SiH₃ torsion in 3-silylthiophene: the A–E splitting

The SiH₃ group of 3-silylthiophene (SMILES [SiH3]c1ccsc1) turns about its Si–C bond. In cm⁻¹, on 2π-periodic functions,

H = −3.08 d²/dφ² + V, V = 166(1 − cos 3φ)/2 + (1 − cos 6φ)/2.

V was fitted to MP2/def2-TZVP energies along a relaxed scan, and F = 3.08 comes from the reduced moment of inertia; the rounded numbers define H.

H mixes the waves exp(imφ) only within a class of m modulo 3. Let E_A and E_E be the lowest levels for m ≡ 0 and m ≡ 1, and bound δ = E_E − E_A. All claims are about this model, not about experiment.

Bounds, including derived ones, are rounded outwards (lower ones down, upper ones up). Widths, ratios and the difference of two Ritz values come from the printed numbers.

With c = cos 3φ, V = 84 − 83c − c² ≥ 0. The positive function exp(bc) has local energy Hψ/ψ = V + 27.72(bc − b²(1 − c²)). At b = 1.1 that is 50.4588 − 52.508c + 32.5412c², least at c = 0.807, so by Barta's inequality both levels are at least 29.27.

In plane waves the diagonal is 3.08m² + 83.5, and m is coupled to m ± 3 by −41.5 and to m ± 6 by −0.25. For E_E keep the 3 waves m = −2, 1, 4, whose diagonal entries are 95.82, 86.58, 132.78. The lowest eigenvector of this block is about (0.552, 0.763, 0.337), and gives E_E ≤ 38.3.

Since V ≥ 0 and E_E ≤ 38.3, on the omitted waves H − E_E is at least the diagonal matrix 3.08m² − 38.3, which is 38.7 at m = −5, 112.62 at m = 7, 158.82 at m = −8 and 269.7 at m = 10, and larger beyond. Eliminating them (a Schur complement) therefore takes at most Σₘ H_am H_mb/(3.08m² − 38.3) from the block, as a matrix in a and b. The corners lose 41.5²/38.7 + 0.25²/158.82 = 44.503 at m = −2 and 41.5²/112.62 + 0.25²/269.7 = 15.293 at m = 4; the off-diagonal entries beside them lose 0.268 and 0.0921, and the diagonal loses 0.00217 at m = 1. With 17.4 subtracted from its diagonal, the lowered block has the positive pivots 33.92, 17.74, 1.1. So E_E ≥ 17.4.

Keeping more waves of least |m| in each class gives:

waves | E_A | E_E | δ | width/final δ | time
1 | ≤ 83.5 | ≤ 86.6 | no bound | – | 1 ms
3 | [26.6, 37.0] | [17.4, 38.3] | [−20, 12] | 1300 | 9 ms
5 | [32.28, 32.54] | [32.22, 32.71] | [−0.32, 0.43] | 30 | 20 ms
7 | [32.3575, 32.3604] | [32.3819, 32.3891] | [0.021, 0.032] | 0.43 | 30 ms
9 | [32.358000, 32.358015] | [32.383333, 32.383379] | [0.025318, 0.025379] | 0.0024 | 50 ms
11 | [32.35800172, 32.35800176] | [32.38333907, 32.38333923] | [0.02533731, 0.02533751] | 7.9×10⁻⁶ | 70 ms

With 1 wave the omitted floor, 27.72 at |m| = 3, is not above the rounded upper bound 83.5, so E_A has no Schur bound. Barta's bound misses E_A by 3.1, or 120 times δ, and the Schur bound overtakes it with 5 waves. The two levels' brackets separate with 7 waves. The difference of two Ritz values is no bound: with 5 waves it is 0.17. For 3-silylthiophene the splitting is 759.59 to 759.60 MHz, 0.00823 of the free rotor's value 3.08 cm⁻¹.

Changing one thing at a time:

change | waves | E_A | δ | lower end/0.02533731
SiD₃ (F = 1.66) | 13 | [24.163, 24.164] | [0.0006378, 0.0006379] | 0.0252
SiT₃ (F = 1.19) | 15 | [20.597, 20.598] | [5.262×10⁻⁵, 5.264×10⁻⁵] | 0.00208
cos 6φ term dropped | 11 | [32.061, 32.062] | [0.0257587, 0.0257589] | 1.02
coefficient 166 lowered to 140 | 11 | [29.578, 29.579] | [0.04904, 0.04905] | 1.94
coefficient 166 raised to 190 | 11 | [34.729, 34.730] | [0.01426, 0.01427] | 0.563

Without the term in cos 6φ H is Mathieu's operator with q = 166/27.72 ≈ 5.98846. The deep-well formula 166.32·√(2/π)·q^(3/4)·exp(−4√q) gives 0.02849, which is 1.11 times the certified 0.0257587.

Gaps and ratios use the printed bounds unless stated. Intermediate decimals and uncertified values are each rounded from full precision. The final splitting is the row with 11 waves.